The transverse-field Ising model on a pair of 7-rings joined through a linking site, at Γ = 1.5

With Pauli matrices on 15 sites, H = C − Γ Σ Xᵢ and C = Σ J ZᵢZⱼ over 16 bonds:
J = 2 on 1–15, 4–5
J = 1 on 1–7, 3–4, 8–9, 8–14, 8–15, 10–11, 11–12, 12–13
J = −1 on 1–2, 2–3, 5–6, 6–7, 9–10, 13–14
Bound the lowest energy E₀.

Bounds are rounded outwards (lower ones down, upper ones up), and the values g(b) are rounded down before they are summed. Errors come from the printed bounds.

C is least, −14, in 84 configurations, such as {1,2,4,8,11} down, which frustrates 2–3, 12–13. So −14 − 15×1.5 = −36.5 ≤ E₀ ≤ −22.5, the energy with every X = 1. Give each site half of its bonds' energy, of size at most ½Σ|J|. Xᵢ anticommutes with that, so E₀ ≥ −10×√(1.5² + 1²) − 4×√(1.5² + 1.5²) − √(1.5² + 2²) ≥ −29.014.

No off-diagonal element is positive, so E₀ ≥ min Hψ/ψ over configurations, for any ψ > 0 (Barta). Take ψ = r^(C/2) with r = 0.749. If flipping site i raises C by 2bᵢ, then Hψ/ψ = Σ g(bᵢ) with g(b) = −b/2 − 1.5×0.749ᵇ, which is at least −2.473 at b = 4, −2.131 at 3, −1.842 at 2, −1.624 at 1, −1.5 at 0, −1.503 at −1, −1.674 at −2, −2.07 at −3, −2.767 at −4. The worst configuration at each value of C:
C | configurations | down spins of the worst | Hψ/ψ
−14 | 84 | {1,2,4,8,11} | g(4) + 4g(3) + 6g(2) + 4g(0) ≥ −28.049
−12 | 98 | {1,2,3,8,11} | g(4) + 2g(3) + 8g(2) + 2g(0) + 2g(−1) ≥ −27.477
−10 | 798 | {1,2,4,8} | g(4) + 4g(3) + 4g(2) + 4g(0) + 2g(−2) ≥ −27.713
−8 | 1078 | {1…5,8,11} | g(4) + 2g(3) + 6g(2) + 4g(0) + 2g(−3) ≥ −27.927
−6 | 2730 | {2,4,8,11} | 3g(3) + 5g(2) + 4g(0) + g(−1) + g(−2) + g(−4) ≥ −27.547
−4 | 4018 | {2,4,9,10,12} | 2g(3) + 6g(2) + 3g(0) + g(−1) + g(−2) + g(−3) + g(−4) ≥ −27.828
−2 | 4590 | {2,4,8} | 3g(3) + 3g(2) + 4g(0) + g(−1) + 3g(−2) + g(−4) ≥ −27.211
0 | 6006 | {2,4,10,12} | 2g(3) + 4g(2) + 4g(0) + 2g(−2) + 2g(−3) + g(−4) ≥ −27.885
2 | 4562 | {2,9,10,12} | 6g(2) + 2g(0) + 2g(−1) + 2g(−2) + 2g(−3) + g(−4) ≥ −27.313
4 | 3990 | {2,6,8,11} | g(3) + 4g(2) + 2g(0) + g(−1) + 4g(−2) + 2g(−3) + g(−4) ≥ −27.605
6 | 2730 | {2,6,9,10,12} | 5g(2) + g(0) + g(−1) + 4g(−2) + 3g(−3) + g(−4) ≥ −27.886
8 | 1106 | {2,4,10,11,12,13} | 2g(3) + g(2) + 2g(0) + 7g(−2) + 2g(−3) + g(−4) ≥ −27.729
10 | 814 | {2,6,10,12} | 3g(2) + 2g(0) + 5g(−2) + 4g(−3) + g(−4) ≥ −27.943
12 | 86 | {2,4,6,10,11,12,13} | g(3) + g(1) + g(0) + 9g(−2) + 2g(−3) + g(−4) ≥ −27.228
14 | 74 | {2,6,10,11,12} | g(2) + 2g(0) + 7g(−2) + 4g(−3) + g(−4) ≥ −27.607
16 | 2 | {2,6,8,9,14} | 2g(−1) + 10g(−2) + 2g(−3) + g(−4) ≥ −26.653
18 | 2 | {2,6,10,11,12,13} | 10g(−2) + 4g(−3) + g(−4) ≥ −27.787
So Barta's bound is E₀ ≥ −28.049.

The eigenvector certifies −26.24510 ≤ E₀ ≤ −26.24509. It has mean X ≈ 0.83, and weight ≈ 0.14 on the 84 minima of C. Optimized Barta and Rayleigh bounds, with sizes counted after symmetry, and errors from that upper end relative to the 3.74509 that it gains below −22.5:
  log ψ ∝ C (1 parameter): −28.023 (47%) and −26.105 (3.7%)
  a weight per bond (13 parameters, 0.1 s): −27.871 (43%) and −26.112 (3.6%)
  + ZᵢZⱼ at distance 2 (28 parameters, 0.8 s): −26.725 (13%) and −26.229 (0.43%)
  + all ZᵢZⱼ (72 parameters, 8 s): −26.501 (6.8%) and −26.2416 (0.093%)
  + any function of each bᵢ (74 parameters, 11 s): −26.431 (5.0%) and −26.2428 (0.061%)
Minimizing ⟨H⟩ subject only to ⟨O†O⟩ ≥ 0 needs no enumeration. It gives −26.582 (9.0%; 228 moments) with O spanned by 1 and single Paulis, −26.582 (9.0%; 437 moments) with bond ZZ too and −26.276 (0.83%; 2473 moments, 5 s) with all bond strings.

The two simple lower bounds at other fields, each retuned, with wC shared out among the sites and the rest bounded by C's minimum:
Γ | w | anticommutation ≥ | r | Barta ≥ | E₀ ≤
0.25 | 0.25 | −16.40 | 0.455 | −15.42 | −15.01
1 | 1 | −23.59 | 0.675 | −22.18 | −20.56
3 | 1 | −48.65 | 0.8534 | −48.16 | −46.84
10 | 1 | −151.15 | 0.9517 | −151.03 | −150.55